IMS localization for one electron and a row of nuclei

(a) One electron has H = −∇² − Σ2Zᵢ/rᵢ in Rydberg units, with fixed charges Z = (1, 1, 2) on a line at x = (0, 3, 15/2). Enclose its lowest energy E₀, without the nuclei's repulsion.
(b) As in (a), with x = (0, 4, 10).
(c) As in (a), with x = (0, 16, 40).

Bounds are rounded outwards (lower ones down, upper ones up), and each ramp's cost is rounded up. Percentage gaps come from the rounded numbers as printed.

(a) Sharing the kinetic energy in proportion to the charges gives the united atom's energy. The united atom gives E₀ ≥ −(1 + 1 + 2)² = −16. To use the distances, write H = ΣJHJ − Σ|∇J|² for cut-offs J on overlapping slabs, with ΣJ² = 1. A cosine ramp of width w costs π²/(4w²) < 5/(2w²), and a slab pays for its narrower ramp. With the kinetic energy a slab's own nucleus gives at least −Z², and each other one at least −2Z over its distance from the slab.

With the ramps on [1, 5/2] and [9/2, 6], the slabs give
  around x = 0: −1 − 4 − 4/5 − 10/9 = −311/45 > −6.92
  around x = 3: −1 − 2 − 8/3 − 10/9 = −61/9 > −6.78
  around x = 15/2: −4 − 4/9 − 4/3 − 10/9 = −62/9 > −6.89
and E₀ is at least the least of these.

The 1s state of charge Z has ⟨1/r⟩ = 1/R − (1/R + Z)e^(−2ZR) about a point at distance R. The 1s state at x = 15/2 gives E₀ ≤ −4 − 4/15 + 64e^(−30)/15 − 4/9 + 40e^(−18)/9 < −4.71.

So −6.92 ≤ E₀ ≤ −4.71, a gap of 47% of the upper bound's size.

(b) The united atom gives E₀ ≥ −(1 + 1 + 2)² = −16.

With the ramps on [3/2, 13/4] and [25/4, 17/2], the slabs give
  around x = 0: −1 − 8/3 − 16/27 − 40/49 = −6715/1323 > −5.08
  around x = 4: −1 − 4/3 − 8/3 − 40/49 = −285/49 > −5.82
  around x = 10: −4 − 8/25 − 8/9 − 40/81 = −11548/2025 > −5.71
and E₀ is at least the least of these.

The 1s state at x = 10 gives E₀ ≤ −4 − 1/5 + 21e^(−40)/5 − 1/3 + 13e^(−24)/3 < −4.53.

So −5.82 ≤ E₀ ≤ −4.53, a gap of 28% of the upper bound's size.

(c) The united atom gives E₀ ≥ −(1 + 1 + 2)² = −16.

With the ramps on [9, 15] and [30, 38], the slabs give
  around x = 0: −1 − 2 − 4/25 − 5/72 = −5813/1800 > −3.230
  around x = 16: −1 − 2/9 − 2 − 5/72 = −79/24 > −3.292
  around x = 40: −4 − 1/15 − 1/7 − 5/128 > −4.249
and E₀ is at least the least of these.

The 1s state at x = 40 gives E₀ ≤ −4 − 1/20 + 81e^(−160)/20 − 1/12 + 49e^(−96)/12 < −4.133.

So −4.249 ≤ E₀ ≤ −4.133, a gap of 2.8% of the upper bound's size.